A ferromagnet with one antiferromagnetic bond on a graph of six sites and nine bonds

For spins ½, Dᵢⱼ = 1/4 − Sᵢ·Sⱼ projects a pair on its singlet. Up to which K is the polarized state, of energy 0, a ground state?
  (a) H = D₁₃ + D₂₄ + 2D₃₄ + 2D₃₅ + 2D₃₆ + 2D₄₅ + 2D₄₆ + D₅₆ − K·D₁₂
  (b) H = 4D₁₂ + D₁₃ + D₂₄ + D₃₄ + 3D₃₆ + D₄₅ + D₄₆ + D₅₆ − K·D₃₅
  (c) H = 3D₁₃ + 3D₂₄ + 3D₃₄ + 3D₃₅ + 3D₃₆ + 3D₄₅ + 3D₄₆ + D₅₆ − K·D₁₂
  (d) H = D₁₂ + D₁₃ + D₃₄ + D₃₅ + D₃₆ + D₄₅ + D₄₆ + D₅₆ − K·D₂₄

Bounds are rounded outwards (lower ones down, upper ones up).

(a) By the octopus inequality of Caputo, Liggett and Richthammer, a star of positive couplings obeys Σᵢ JᵢDₖᵢ ≥ Σ JᵢJⱼDᵢⱼ/ΣJ, summed over the pairs of its ends, just as a star of conductances equals a mesh. Remove sites 5, 6, 3 and 4 in turn:
  2D₃₅ + 2D₄₅ + D₅₆ ≥ (4/5)D₃₄ + (2/5)D₃₆ + (2/5)D₄₆, making (14/5)D₃₄, (12/5)D₃₆ and (12/5)D₄₆
  (12/5)D₃₆ + (12/5)D₄₆ ≥ (6/5)D₃₄, making 4D₃₄
  D₁₃ + 4D₃₄ ≥ (4/5)D₁₄
  (4/5)D₁₄ + D₂₄ ≥ (4/9)D₁₂
So H ≥ (4/9 − K)D₁₂, whatever the number of flipped spins.

One flipped spin with amplitudes cᵢ has 2⟨ψ|Dᵢⱼ|ψ⟩ = (cᵢ − cⱼ)². Take the network's voltages, in reverse order: c₁ = 18, c₂ = 0,
  c₄ = (5c₂ + 4c₁)/9 = 8
  c₃ = (c₁ + 4c₄)/5 = 10
  c₆ = (c₃ + c₄)/2 = 9
  c₅ = (2c₃ + 2c₄ + c₆)/5 = 9
Then 2⟨ψ|H|ψ⟩ = 8² + 8² + 2·2² + 2·1² + 2·1² + 2·1² + 2·1² − 18²K = 144 − 324K. The threshold is exactly K = 4/9 ≈ 0.4444.

Subtracting the mean of c leaves this unchanged, and makes the squared norm 650 − 54²/6 = 164. At K = 1, then, the ground-state energy is at least 4/9 − 1 = −5/9 ≥ −0.5556 and at most (144 − 324)/(2·164) = −45/82 ≤ −0.5487. Numerically (uncertified) it is −0.550.

(b) Remove sites 1, 2, 4 and 6 in turn:
  4D₁₂ + D₁₃ ≥ (4/5)D₂₃
  (4/5)D₂₃ + D₂₄ ≥ (4/9)D₃₄, making (13/9)D₃₄
  (13/9)D₃₄ + D₄₅ + D₄₆ ≥ (13/31)D₃₅ + (13/31)D₃₆ + (9/31)D₅₆, making (106/31)D₃₆ and (40/31)D₅₆
  (106/31)D₃₆ + (40/31)D₅₆ ≥ (2120/2263)D₃₅, making (99/73)D₃₅
So H ≥ (99/73 − K)D₃₅.

The voltages are c₃ = 73, c₅ = 0,
  c₆ = (53c₃ + 20c₅)/73 = 53
  c₄ = (13c₃ + 9c₅ + 9c₆)/31 = 46
  c₂ = (5c₄ + 4c₃)/9 = 58
  c₁ = (4c₂ + c₃)/5 = 61
Then 2⟨ψ|H|ψ⟩ = 4·3² + 12² + 12² + 27² + 3·20² + 46² + 7² + 53² − 73²K = 7227 − 5329K. The threshold is exactly K = 99/73 ≈ 1.3562.

The squared norm becomes 17339 − 291²/6 = 6451/2. At K = 2, then, the ground-state energy is at least 99/73 − 2 = −47/73 ≥ −0.6439 and at most (7227 − 10658)/(2·(6451/2)) = −3431/6451 ≤ −0.5318. Numerically it is −0.563.

(c) Remove sites 5, 6, 3 and 4 in turn:
  3D₃₅ + 3D₄₅ + D₅₆ ≥ (9/7)D₃₄ + (3/7)D₃₆ + (3/7)D₄₆, making (30/7)D₃₄, (24/7)D₃₆ and (24/7)D₄₆
  (24/7)D₃₆ + (24/7)D₄₆ ≥ (12/7)D₃₄, making 6D₃₄
  3D₁₃ + 6D₃₄ ≥ 2D₁₄
  2D₁₄ + 3D₂₄ ≥ (6/5)D₁₂
So H ≥ (6/5 − K)D₁₂.

The voltages are c₁ = 10, c₂ = 0,
  c₄ = (3c₂ + 2c₁)/5 = 4
  c₃ = (c₁ + 2c₄)/3 = 6
  c₆ = (c₃ + c₄)/2 = 5
  c₅ = (3c₃ + 3c₄ + c₆)/7 = 5
Then 2⟨ψ|H|ψ⟩ = 3·4² + 3·4² + 3·2² + 3·1² + 3·1² + 3·1² + 3·1² − 10²K = 120 − 100K. The threshold is exactly K = 6/5 = 1.2.

The squared norm becomes 202 − 30²/6 = 52. At K = 2, then, the ground-state energy is at least 6/5 − 2 = −4/5 = −0.8 and at most (120 − 200)/(2·52) = −10/13 ≤ −0.7692. Numerically it is −0.772.

(d) Remove sites 1, 5, 6 and 3 in turn:
  D₁₂ + D₁₃ ≥ (1/2)D₂₃
  D₃₅ + D₄₅ + D₅₆ ≥ (1/3)D₃₄ + (1/3)D₃₆ + (1/3)D₄₆, making (4/3)D₃₄, (4/3)D₃₆ and (4/3)D₄₆
  (4/3)D₃₆ + (4/3)D₄₆ ≥ (2/3)D₃₄, making 2D₃₄
  (1/2)D₂₃ + 2D₃₄ ≥ (2/5)D₂₄
So H ≥ (2/5 − K)D₂₄.

The voltages are c₂ = 10, c₄ = 0,
  c₃ = (4c₄ + c₂)/5 = 2
  c₆ = (c₃ + c₄)/2 = 1
  c₅ = (c₃ + c₄ + c₆)/3 = 1
  c₁ = (c₂ + c₃)/2 = 6
Then 2⟨ψ|H|ψ⟩ = 4² + 4² + 2² + 1² + 1² + 1² + 1² − 10²K = 40 − 100K. The threshold is exactly K = 2/5 = 0.4.

The squared norm becomes 142 − 20²/6 = 226/3. At K = 1, then, the ground-state energy is at least 2/5 − 1 = −3/5 = −0.6 and at most (40 − 100)/(2·(226/3)) = −45/113 ≤ −0.3982. Numerically it is −0.439.